A one-dimensional mixture of three Bose gases and one Fermi gas with contact repulsion

Spinless particles fill an infinite line, with ħ = 1, total density 1 and pair potentials λc δ(x − x′). We bound the ground-state energy per particle, E, at λ = 0.05, 0.1, 1 and 10.

Species | Density | Mass | c with A | c with B | c with C | c with D
A (boson) | 0.5 | 1 | 2 | 1 | 2 | 2
B (boson) | 0.2 | 5 | 1 | 2 | 1 | 2
C (boson) | 0.1 | 5 | 2 | 1 | 2 | 1
D (fermion) | 0.2 | 1 | 2 | 2 | 1 | –

Bounds on E and e(γ) are rounded outwards (lower ones down, upper ones up). Gaps come from the printed numbers.

A Lieb–Liniger gas of density n, inverse mass μ and coupling g has the energy density μn³e(γ)/2, with γ = g/(μn). Here e rises from γ at weak coupling to π²/3, and is enclosed from its integral equation, at the unrounded γ. The lowest state of any symmetry is bosonic, so this is a lower bound for any set of species that share μ and g. Split H into such pieces, where the μ's of those that hold a species add to at most its 1/mass, and the g's of those that hold a pair to at most its λc. The pieces' energies add to a lower bound. Like fermions never meet, so their coupling counts as ∞.

λ | Piece | n | μ | g | γ | e(γ) ≥ | Energy
0.05 | ABCD | 1 | 0.15 | 0.05 | 0.333 | 0.2588 | 0.01941
0.05 | AC | 0.6 | 0.0026 | 0.00019 | 0.122 | 0.1047 | 0.00003
0.05 | AD | 0.7 | 0.12 | 0.04981 | 0.593 | 0.4216 | 0.00868
0.05 | BD | 0.4 | 0.047 | 0.05 | 2.66 | 1.258 | 0.00189
0.05 | C | 0.1 | 0.0474 | 0.04981 | 10.5 | 2.345 | 0.00006
0.05 | D | 0.2 | 0.683 | ∞ | ∞ | 3.289 | 0.00899
So E ≥ 0.0390. Unused coupling: AC 0.04981, AD 0.00019.
0.1 | ABCD | 1 | 0.16 | 0.1 | 0.625 | 0.4402 | 0.03522
0.1 | AD | 0.7 | 0.24 | 0.1 | 0.595 | 0.4230 | 0.01741
0.1 | BD | 0.4 | 0.0385 | 0.1 | 6.49 | 1.982 | 0.00244
0.1 | C | 0.1 | 0.04 | 0.1 | 25.0 | 2.823 | 0.00006
0.1 | D | 0.2 | 0.5615 | ∞ | ∞ | 3.289 | 0.00739
So E ≥ 0.0625. Unused coupling: AC 0.1.
1 | ABCD | 1 | 0.2 | 0.94 | 4.70 | 1.717 | 0.1717
1 | AD | 0.7 | 0.8 | 1.06 | 1.89 | 1.012 | 0.1388
So E ≥ 0.310. Unused coupling: AB 0.06, AC 1.06, BB 1.06, BC 0.06, BD 1.06, CC 1.06, CD 0.06.
10 | ABCD | 1 | 0.2 | 6.7 | 33.5 | 2.930 | 0.2930
10 | AD | 0.7 | 0.8 | 13.3 | 23.8 | 2.802 | 0.3844
So E ≥ 0.677. Unused coupling: AB 3.3, AC 13.3, BB 13.3, BC 3.3, BD 13.3, CC 13.3, CD 3.3.

From above, a group of species shares one Lieb–Liniger wavefunction, with μ averaged over its particles and g over its pairs. Groups that overlap are independent, and add the mean field λc n n′ for each two of their species. Separate domains divide the line; n is then the density inside one, and its energy is weighted by its share.

λ | Group | Domain (share) | n | μ | g | γ | e(γ) ≤ | Energy
0.05 | AC | 1 (1) | 0.6 | 13/15 | 0.1 | 0.192 | 0.1590 | 0.01488
0.05 | B | 1 (1) | 0.2 | 0.2 | 0.1 | 2.50 | 1.212 | 0.00097
0.05 | D | 1 (1) | 0.2 | 1 | ∞ | ∞ | 3.290 | 0.01316
Mean field adds 0.02100, so E ≤ 0.0501.
0.1 | AC | 1 (1) | 0.6 | 13/15 | 0.2 | 0.385 | 0.2929 | 0.02742
0.1 | B | 1 (1) | 0.2 | 0.2 | 0.2 | 5.00 | 1.769 | 0.00142
0.1 | D | 1 (1) | 0.2 | 1 | ∞ | ∞ | 3.290 | 0.01316
Mean field adds 0.04200, so E ≤ 0.0840.
1 | AB | 1 (0.63) | 10/9 | 27/35 | 78/49 | 1.86 | 0.9997 | 0.3332
1 | C | 2 (0.37) | 10/37 | 0.2 | 2 | 37.0 | 2.963 | 0.0022
1 | D | 2 (0.37) | 20/37 | 1 | ∞ | ∞ | 3.290 | 0.0961
Mean field adds 0.0541, so E ≤ 0.486.
10 | A | 1 (0.56) | 25/28 | 1 | 20 | 22.4 | 2.777 | 0.5535
10 | BC | 2 (0.2) | 1.5 | 0.2 | 140/9 | 51.9 | 3.051 | 0.2059
10 | D | 3 (0.24) | 5/6 | 1 | ∞ | ∞ | 3.290 | 0.2285
So E ≤ 0.988.

Method | λ = 0.05 | λ = 0.1 | λ = 1 | λ = 10
E ≥, pieces of one species (0.1 s per λ) | 0.0245 | 0.0337 | 0.114 | 0.202
E ≥, pieces of up to two species (0.09 s) | 0.0311 | 0.0477 | 0.235 | 0.503
E ≥, pieces of up to three species (0.1 s) | 0.0381 | 0.0609 | 0.289 | 0.646
E ≥, pieces of up to four species (0.2 s) | 0.0390 | 0.0625 | 0.310 | 0.677
E ≤, all independent | 0.0506 | 0.0858 | 0.635 | 5.403
E ≤, one group | 1.2502 | 1.2502 | 1.251 | 1.251
E ≤, all apart | 0.1048 | 0.1551 | 0.539 | 0.991
E ≤, best grouping | 0.0501 | 0.0840 | 0.486 | 0.988
best gap/upper bound | 22% | 26% | 36% | 31%